Freezing one spin at a time: a lower bound for a 16-site piece of the square lattice in the Hubbard model

The sites, with one orbital each, lie on a square grid:

 1   2   3
 4   5   6   7
         8   9  10  11
            12  13  14
            15  16

The 21 nearest-neighbour bonds are 1–2–3, 4–5–6–7, 8–9–10–11, 12–13–14, 15–16, 1–4, 2–5, 3–6, 6–8, 7–9, 9–12, 10–13, 11–14, 12–15 and 13–16. The Hamiltonian is H = −t Σ hᵢⱼ + U Σ nᵢ↑nᵢ↓, where hᵢⱼ = Σσ (c†ᵢσ cⱼσ + h.c.) hops along a bond. Here t = 1 and U = 6, so energies are in units of t.

We bound E₀, the lowest energy of this finite lattice model with 14 electrons, from below using only 16×16 matrices.

Bounds are rounded outwards (lower ones down, upper ones up), unless marked “about”. Gaps and percentages come from the printed numbers.

The one-electron levels are ±2.859, ±2.526, ±1.801, ±1.414, ±0.968, ±0.515 and 0 (four times), so 14 free electrons leave an open shell, with two in the four orbitals at 0. Minimizing the one-body part and the interaction separately gives about −20.17. From above, the best determinant found, with Sᶻ = 1, gives −8.409 and a matrix-product state of bond dimension 200 gives E₀ ≤ −10.342, a correlation energy of 1.933.

Every multiplet has a state with seven electrons of each spin. Write H = H↑ + H↓, where H↑ has the up spins' one-body terms and half of the interaction. The down electrons don't move in H↑ (a Falicov–Kimball model), so its minimum is found by freezing them on seven sites, raising those by 3, and filling the lowest seven levels. H↓ has the same minimum. There are 11,440 patterns, in 4,680 symmetry classes, and all were bounded in interval arithmetic in 0.2 s. These are the lowest eight and the highest two. A bond is cut if just one of its ends holds a frozen electron.

frozen on | equivalent patterns | bonds cut | moving electrons there | energy ≥
{1, 3, 5, 7, 8, 14, 16} | 1 | 15 | 0.63 | −6.3882
{1, 3, 7, 8, 10, 14, 16} | 2 | 15 | 0.62 | −6.3581
{1, 4, 7, 8, 10, 14, 16} | 2 | 13 | 0.58 | −6.3540
{3, 5, 7, 8, 10, 14, 16} | 2 | 16 | 0.65 | −6.3454
{1, 3, 5, 7, 8, 11, 15} | 1 | 15 | 0.64 | −6.3377
{1, 3, 5, 7, 8, 12, 14} | 2 | 16 | 0.64 | −6.3375
{1, 5, 7, 8, 10, 14, 16} | 2 | 16 | 0.67 | −6.3276
{1, 7, 8, 10, 12, 14, 16} | 1 | 16 | 0.68 | −6.3123
{2, 3, 5, 6, 10, 12, 13} | 1 | 10 | 0.79 | −4.7756
{6, 7, 8, 9, 10, 12, 13} | 1 | 6 | 0.70 | −4.7589

With {1, 3, 5, 7, 8, 14, 16} frozen, the filled levels are −2.503, −1.494, −1.128, −0.844, −0.322, −0.097 and 0, and the next is 0.798. Before rounding, the filled levels add up to the table's first energy, so E₀ ≥ 2×(−6.3882) = −12.7764. That closes 75% of the distance from −20.17 to the upper bound and leaves 126% of the correlation energy.

Nothing yet makes the frozen and the moving electrons share one density, as the two spins do at Sᶻ = 0 in any multiplet. Adding Σ wᵢ(nᵢ↑ − nᵢ↓) to H↑ and subtracting it from H↓ leaves H unchanged, and keeps the halves mirror images. A moving electron now pays wᵢ and a frozen one −wᵢ. The table gives mean densities per spin and site for the pattern above, each rounded on its own, and tuned values of w, with w₁ = 0.

equivalent sites | frozen | moving | trial state | w
1 | 1 | 0.10 | 0.47 | 0
2 | 0 | 0.87 | 0.47 | 0.04
3 | 1 | 0.10 | 0.47 | −0.01
4 | 0 | 0.89 | 0.48 | 0
5 | 1 | 0.12 | 0.46 | 0.01
6 | 0 | 0.82 | 0.42 | 0.13
7, 8 | 1 | 0.08 | 0.45 | −0.05
9 | 0 | 0.71 | 0.42 | 0.13
10, 12 | 0 | 0.43 | 0.43 | 0.03
11, 15 | 0 | 0.72 | 0.41 | −0.01
13 | 0 | 0.78 | 0.35 | 0.07
14, 16 | 1 | 0.07 | 0.44 | −0.02

lowest patterns now | bonds cut | filled levels' sum ≥ | Σw over the pattern | energy ≥
{1, 3, 5, 10, 11, 12, 15} | 13 | −5.9613 | 0.04 | −6.0013
{1, 4, 7, 8, 10, 12, 14} | 14 | −6.0588 | −0.06 | −5.9988
{1, 2, 3, 4, 6, 11, 13} | 11 | −5.7784 | 0.22 | −5.9984
{1, 3, 4, 5, 6, 11, 13} | 11 | −5.8051 | 0.19 | −5.9951
{1, 2, 4, 6, 7, 11, 13} | 13 | −5.8140 | 0.18 | −5.9940
{2, 3, 4, 6, 7, 11, 13} | 13 | −5.8225 | 0.17 | −5.9925

So E₀ ≥ 2×(−6.0013) = −12.0026, and the gap shrinks by 32%, to 86% of the correlation energy. For other U and electron numbers N the same steps give:

U | N | a lowest pattern at w = 0 | bonds cut | E₀ ≥ | with tuned w | E₀ ≤ (determinant)
−4 | 14 | {2, 4, 6, 9, 11, 13, 15} | 21 | −40.109 | −39.469 | −36.935
0.5 | 14 | {1, 7, 8, 10, 12, 14, 16} | 16 | −19.148 | −18.929 | −18.705
2 | 14 | {1, 7, 8, 10, 12, 14, 16} | 16 | −16.638 | −16.027 | −14.508
4 | 14 | {1, 3, 5, 7, 8, 14, 16} | 15 | −14.284 | −13.587 | −10.572
8 | 14 | {1, 4, 7, 8, 10, 14, 16} | 13 | −11.739 | −11.008 | −7.183
16 | 14 | {3, 7, 8, 11, 14, 15, 16} | 10 | −10.121 | −9.463 | −5.690
6 | 8 | {1, 3, 4, 7} | 6 | −15.315 | −14.669 | −11.855
6 | 10 | {3, 4, 7, 11, 14} | 8 | −15.591 | −14.805 | −11.371
6 | 12 | {1, 7, 8, 11, 14, 16} | 10 | −14.668 | −13.843 | −10.230
6 | 16 | {1, 3, 5, 6, 9, 11, 13, 15} | 19 | −9.329 | −9.329 | −6.474
6 | 18 | {2, 4, 6, 9, 10, 11, 12, 13, 15} | 15 | −0.777 | −0.003 | 3.591
6 | 20 | {2, 3, 4, 5, 6, 9, 10, 11, 12, 13} | 10 | 9.332 | 10.157 | 13.770